Two-photon Rabi model with a Stark term: lowest level of a sector

A doublet (σz = ±1, σ₊ = σ₋† = |↑⟩⟨↓|) couples to an untruncated oscillator a. In units of a's quantum,
H = a†a + 0.1σz + 0.5σz a†a + 0.1(a² + a†²)(σ₊ + σ₋).
Enclose the lowest energy E among the states that H connects to |0,↓⟩ (no quanta).

Bounds and percentage ranges are rounded outwards (lower ends down, upper ends up). Gaps, misses and percentage errors come from the printed numbers.

a²σ₊ annihilates |0,↓⟩, and a†²σ₊ and a†²σ₋ alternately generate |0,↓⟩, |2,↑⟩, |4,↓⟩, |6,↑⟩, |8,↓⟩, …. In this chain d(n) = ⟨n|H|n⟩ and β(n) = ⟨n−1|H|n⟩², counting sites from 0.
|4j,↓⟩: d(2j) = 4j − 0.1 − 0.5(4j) = 2j − 0.1, β(2j) = 0.01(4j)(4j−1).
|4j+2,↑⟩: d(2j+1) = (4j+2) + 0.1 + 0.5(4j+2) = 6j + 3.1, β(2j+1) = 0.01(4j+2)(4j+1).
Thus d = −0.1, 3.1, 1.9, 9.1, 3.9, 15.1, 5.9, 21.1, … and β = 0, 0.02, 0.12, 0.3, 0.56, 0.9, 1.32, 1.82, ….

For any weight q > 0, a link can lower the energy by at most qψ(n)² + (β/q)ψ(n−1)², by a completed square. So H ≥ diag R, with R(n) = d(n) − q(n) − β(n+1)/q(n+1) and q(0) = 0. The weights q(2j) = 0.1(4j) and q(2j+1) = 1.25(4j+2) give
R(2j) = 2j − 0.1 − 0.1(4j) − 0.008(4j+1) = 1.568j − 0.108,
R(2j+1) = 6j + 3.1 − 1.25(4j+2) − 0.1(4j+3) = 0.6j + 0.3.
So R = −0.108, 0.3, 1.46, 0.9, 3.028, … and E ≥ R(0) = −0.108.

Now keep sites 0 to 3 exact. For the tail, q(2j) = 0.4(4j) and q(2j+1) = 1.25(4j+2) give
R(2j) = 2j − 0.1 − 0.4(4j) − 0.008(4j+1) = 0.368j − 0.108,
R(2j+1) = 6j + 3.1 − 1.25(4j+2) − 0.025(4j+3) = 0.9j + 0.525.
Beyond site 3, R(n) ≥ R(4) = 0.628 ≥ x = −0.1065, so there the pivots of H − x, eliminated inwards by p(n) = d(n) − x − β(n+1)/p(n+1), are at least q(n). From q(4) = 3.2, rounding down:
p(3): 9.2065 − 0.56/3.2 → 9.0315
p(2): 2.0065 − 0.3/9.0315 → 1.9732
p(1): 3.2065 − 0.12/1.9732 → 3.1456
p(0): 0.0065 − 0.02/3.1456 → 0.0001
All are positive, so E ≥ −0.1065. The state ψ = (100, −4, 1) has Σψ² = 10017 and Σdψ² = −1000 + 49.6 + 1.9 = −948.5, and the links subtract 2(400√0.02 + 4√0.12) ≥ 115.9, so ⟨H⟩ ≤ (−948.5 − 115.9)/10017 ≤ −0.1062.

The coupling lowers the level by S = d(0) − E ≈ 0.00636. Each row is a separate certificate, whose pivots keep more digits than the worked ones.
last site kept | lower (pivots) | upper (chain cut there) | gap/S | time
1 | −0.10639 | −0.10623 | 0.025 | 3 ms
2 | −0.1063587 | −0.1063561 | 4.1e-4 | 4 ms
3 | −0.106358206 | −0.106358166 | 6.3e-6 | 3 ms

The bound −0.108 misses by 26% of S, of which 56% is ⟨R⟩ − R(0) and 44% the dropped squares. Uncertified, ⟨a†a⟩ ≈ 0.00428 and ⟨σz⟩ ≈ −0.996.

Second-order perturbation theory about site 0 gives −0.1 − 0.02/3.2 ≈ −0.10625000, which is too high by 1.7% of S. Fourth order adds (0.02/3.2²)(0.02/3.2 − 0.12/2) ≈ −0.00010498, and the sum, −0.10635498, is too high by 0.050% to 0.051% of S. Without the odd links (rotating-wave approximation) the lowest level is the unpaired |0,↓⟩, at −0.1, which is too high by 100% of S.

With the couplings scaled by λ, new round weights, and the miss and S taken from each row's upper bound:
λ | bound from the least R | E | its miss/S
0.25 | −0.100500 | [−0.100392, −0.100391] | 28%
0.5 | −0.102000 | [−0.101570, −0.101569] | 27%
1.5 | −0.11800 | [−0.11464, −0.11463] | 23%
2 | −0.13200 | [−0.12692, −0.12691] | 19%
3 | −0.17200 | [−0.16816, −0.16815] | 5.6%